The anatomy of a DQG certificate for the H₆²⁺ pyramid at 1 Å, (4e, 6o)

The 6 protons form a pentagonal pyramid (apex last), whose edges all have the length 1 Å. H is the Coulomb Hamiltonian of 4 electrons in the 6 natural orbitals of a ¹A″ CASSCF/cc-pVDZ solution. This finite model is defined by its integrals in double precision, and its lower bounds say nothing about the continuum.

Orbitals (Cs labels; main atomic weights):
1 (a′): σ; H6 1s 31%, H1/H2 1s 25%, H3/H5 1s 24%
2 (a″): σ; H3/H5 1s 75%, H1/H2 1s 22%
3 (a′): σ; H1/H2 1s 48%, H4 1s 44%
4 (a′): σ*; H3/H5 1s 48%, H4 1s 33%, non-valence 10%
5 (a′): σ*; H6 1s 60%, H3/H5 1s 13%
6 (a″): σ*; H1/H2 1s 72%, H3/H5 1s 22%

The determinant Φ with occupations |220000⟩ lies at −1.8058 hartree. E is H's lowest singlet eigenvalue, in millihartree (mEh) from there, and −E will be called the correlation energy. Which spin and symmetry blocks of the D, Q and G conditions carry the lower bound, and which squares hold its slack?

Energy bounds are rounded outwards (lower ones down, upper ones up). The gaps and percentages that follow come from the printed numbers, except the channels' shares in Φ and Ψ, which are rounded to add up to 100%.

⟨H⟩ is linear in the one- and two-electron density matrices (the moments), so its minimum under conditions that every state obeys is a lower bound, here certified in interval arithmetic. The minimizing moments are called the optimum. With annihilators a, occupations n = a†a and their total N, ⟨B†B⟩ ≥ 0 for any linear combination B of monomials aa (D), a†a† (Q) or a†a (G). For aaa (T1) or a†aa (T2), the three-electron terms cancel in ⟨B†B + BB†⟩ ≥ 0. T2′ is ⟨B†B + CC†⟩ ≥ 0, where C is of type a†aa and B adds single annihilators to it. The moments are spin-invariant, and obey the sum rules ⟨X(N − 4)⟩ = ⟨XS_z⟩ = 0 for X = 1 or a†a. So the 4 electrons form 3 singlet and 3 triplet pairs, and the 8 holes 10 and 18. The singlet operators are P(p,q) = (a_p↑a_q↓ + a_q↑a_p↓)/√2, P(p,p) = a_p↑a_p↓ and C(p,q) = (a†_p↑a_q↑ + a†_p↓a_q↓)/√2, and the triplets are represented by R(p,q) = a_p↑a_q↑ and M(p,q) = a†_p↑a_q↓. Each condition thus splits into a singlet and a triplet channel, which are matrices with a row for each operator.

Full CI (48 ¹A″ functions) gives a state Ψ with the leading weights |211000⟩ 0.963, |111100⟩ 0.026, |200011⟩ 0.0054, |011020⟩ 0.0029, |011200⟩ 0.0013, |011002⟩ 0.00045 and occupations 1.963, 0.994, 0.994, 0.029, 0.012, 0.007. By symmetry Φ has no weight in it, so the correlation energy here includes a change of configuration. Ψ proves E ≤ −126.967 and is numerically exact, so a lower bound's gap to that is its own slack. DQG gives E ≥ −140.38 in 0.05 s, a gap of 13.413 mEh, or 11% of the correlation energy.

The multipliers found write H − L = Σ w B†B, with L the bound and w ≥ 0 in mEh, up to the sum rules and the spin average. So in Φ the squares add up to −L = 140.38 mEh. These are the largest, with the leading terms of each normalized B (all such details are uncertified).
block | terms of B that annihilate Φ | its other terms | w | ⟨B†B⟩ in Φ | product
Q singlet A′ | 0.87 P†(1,1) + 0.31 P†(2,2) + 0.16 P†(1,5) + … | 0.32 P†(3,3) + 0.08 P†(5,5) + … | 187 | 0.11 | 20.6
G triplet A″ | 0.84 M(1,6) − 0.38 M(3,6) + 0.23 M(2,4) + … | 0.14 M(3,2) − 0.03 M(6,1) + 0.02 M(5,2) + … | 871 | 0.022 | 19.2
D singlet A″ | 0.78 P(2,4) − 0.51 P(4,6) + 0.21 P(3,6) + … | −0.19 P(1,2) | 500 | 0.034 | 17.0
D singlet A′ | 0.76 P(6,6) + 0.32 P(3,3) + 0.26 P(3,4) + … | 0.30 P(2,2) + … | 186 | 0.090 | 16.7
That is 52% of the sum.

In Ψ they add up to the gap, and the bound would be exact if every B annihilated Ψ. These are the largest there.
block | terms of B that annihilate Φ | its other terms | w | ⟨B†B⟩ in Ψ | product
G singlet A″ | 0.66 C(1,2) − 0.44 C(2,4) − 0.43 C(3,6) + … | −0.12 C(4,2) − 0.05 C(5,2) + … | 802 | 0.0019 | 1.52
D singlet A′ | 0.87 P(5,5) + 0.42 P(1,5) + 0.20 P(6,6) + … | 0.09 P(1,1) + 0.05 P(2,2) | 899 | 0.0017 | 1.53
G singlet A′ | 0.66 C(1,3) + 0.45 C(3,4) − 0.42 C(2,6) + … | 0.10 C(3,1) − 0.06 C(6,2) + 0.04 C(2,2) − 0.04 C(1,1) + … | 790 | 0.0019 | 1.50
D singlet A″ | 0.81 P(1,6) − 0.47 P(3,6) + 0.27 P(4,6) + … | none above 0.01 | 498 | 0.0020 | 0.996
That is 41% of the sum.

Each channel's share of those two sums, over all its squares before rounding, and the bound without it:
channel | rows | in Φ | in Ψ | E ≥ without it | factor on the gap
D singlet | 21 | 45% | 31% | −167.6 | ×3.03
D triplet | 15 | 1% | 11% | −151.9 | ×1.86
Q singlet | 21 | 15% | 4% | −143.48 | ×1.23
Q triplet | 15 | < 1% | < 1% | −140.38 | ×1.00
G singlet | 36 | 22% | 28% | −193.9 | ×4.99
G triplet | 36 | 17% | 26% | −148.4 | ×1.60

Without the G singlet, the optimum violates G, for example on orbitals 1, 2 [σ] and 4 [σ*]. Take B₁ = a†₄↑a₂↑, B₂ = a†₁↑a₂↑ and B₃ = a†₁↓a₂↓.
rounded mean of | Ψ | optimum
B₁†B₁ = n₂↑(1−n₄↑) = n₂↑ − n₂↑n₄↑ | 0.494 | 0.478
B₂†B₂ = (1−n₁↑)n₂↑ = n₂↑ − n₁↑n₂↑ | 0.013 | 0.019
B₃†B₃ = (1−n₁↓)n₂↓ = n₂↓ − n₁↓n₂↓ | 0.013 | 0.019
B₁†B₂ = −n₂↑a†₁↑a₄↑ | 0.033 | 0.085
B₁†B₃ = a†₂↑a₄↑a†₁↓a₂↓ = a†₁↓a†₂↑a₄↑a₂↓ | 0.067 | 0.099
B₂†B₃ = a†₂↑a₁↑a†₁↓a₂↓ = −a†₁↓a†₂↑a₂↓a₁↑ | 0.009 | 0.000
For B = B₁ − 2B₂ − 2B₃, the last column gives ⟨B†B⟩ = 0.478 + 4×0.019 + 4×0.019 − 4×0.085 − 4×0.099 + 8×0.000 = −0.106, against 0.270 in Ψ.

Without the D singlet, the optimum violates D, for example on orbitals 2, 3 [σ] and 6 [σ*]. Take B₁ = a₂↓a₂↑, B₂ = a₃↓a₃↑ and B₃ = a₆↓a₆↑.
rounded mean of | Ψ | optimum
B₁†B₁ = n₂↑n₂↓ | 0.000 | 0.103
B₂†B₂ = n₃↑n₃↓ | 0.000 | 0.103
B₃†B₃ = n₆↑n₆↓ | 0.001 | 0.006
B₁†B₂ = a†₂↑a†₂↓a₃↓a₃↑ | 0.000 | −0.100
B₁†B₃ = a†₂↑a†₂↓a₆↓a₆↑ | 0.000 | −0.043
B₂†B₃ = a†₃↑a†₃↓a₆↓a₆↑ | 0.000 | −0.055
For B = B₁ + B₂ + B₃, the last column gives ⟨B†B⟩ = 0.103 + 0.103 + 0.006 − 2×0.100 − 2×0.043 − 2×0.055 = −0.184, against 0.001 in Ψ.

Without the D triplet, the optimum violates D, for example on orbitals 2, 3 [σ] and 4, 6 [σ*]. Take B₁ = a₃↑a₂↑ and B₂ = a₆↑a₄↑.
rounded mean of | Ψ | optimum
B₁†B₁ = n₂↑n₃↑ | 0.009 | 0.025
B₂†B₂ = n₄↑n₆↑ | 0.000 | 0.008
B₁†B₂ = a†₂↑a†₃↑a₆↑a₄↑ | 0.000 | −0.053
In the last column the cross term's size exceeds the Cauchy–Schwarz limit √(0.025×0.008) = 0.014. For B = B₁ + B₂, ⟨B†B⟩ = 0.025 + 0.008 − 2×0.053 = −0.073, against 0.009 in Ψ.

Without the G triplet, the optimum violates G, for example on orbitals 1, 2, 3 [σ] and 6 [σ*]. Take B₁ = a†₃↑a₂↓ and B₂ = a†₁↑a₆↓.
rounded mean of | Ψ | optimum
B₁†B₁ = n₂↓(1−n₃↑) = n₂↓ − n₂↓n₃↑ | 0.009 | 0.061
B₂†B₂ = (1−n₁↑)n₆↓ = n₆↓ − n₁↑n₆↓ | 0.001 | 0.011
B₁†B₂ = a†₂↓a₃↑a†₁↑a₆↓ = −a†₁↑a†₂↓a₆↓a₃↑ | 0.000 | −0.039
In the last column the cross term's size exceeds the Cauchy–Schwarz limit √(0.061×0.011) = 0.026. For B = B₁ + 2B₂, ⟨B†B⟩ = 0.061 + 4×0.011 − 4×0.039 = −0.051, against 0.013 in Ψ.

Without the Q singlet, the optimum violates Q, for example on orbitals 1, 2, 3 [σ]. Take B₁ = a†₃↑a†₃↓, B₂ = a†₂↑a†₂↓ and B₃ = a†₁↑a†₁↓.
rounded mean of | Ψ | optimum
B₁†B₁ = (1−n₃↑)(1−n₃↓) = 1 − n₃↑ − n₃↓ + n₃↑n₃↓ | 0.006 | 0.087
B₂†B₂ = (1−n₂↑)(1−n₂↓) = 1 − n₂↑ − n₂↓ + n₂↑n₂↓ | 0.006 | 0.084
B₃†B₃ = (1−n₁↑)(1−n₁↓) = 1 − n₁↑ − n₁↓ + n₁↑n₁↓ | 0.005 | 0.016
B₁†B₂ = a₃↓a₃↑a†₂↑a†₂↓ = a†₂↑a†₂↓a₃↓a₃↑ | 0.000 | −0.075
B₁†B₃ = a₃↓a₃↑a†₁↑a†₁↓ = a†₁↑a†₁↓a₃↓a₃↑ | 0.000 | −0.036
B₂†B₃ = a₂↓a₂↑a†₁↑a†₁↓ = a†₁↑a†₁↓a₂↓a₂↑ | 0.000 | −0.035
For B = B₁ + B₂ + B₃, the last column gives ⟨B†B⟩ = 0.087 + 0.084 + 0.016 − 2×0.075 − 2×0.036 − 2×0.035 = −0.105, against 0.017 in Ψ.

Dropping a single symmetry block of G gives these lower bounds, and factors on the gap.
symmetry | rows | singlet | triplet
A′ | 20 | −159.5 (×2.43) | −141.53 (×1.09)
A″ | 16 | −158.1 (×2.32) | −145.73 (×1.40)

Adding three-index channels to DQG, one at a time:
added | rows | E ≥ | gap closed | seconds
T1 doublet | 70 | −135.98 | 33% | 0.06
T1 quartet | 20 | −140.38 | 0% | 0.05
T2′ doublet | 222 | −127.353 | 97% | 0.3
T2′ quartet | 90 | −130.27 | 75% | 0.07
all four | 402 | −127.337 | 97% | 0.4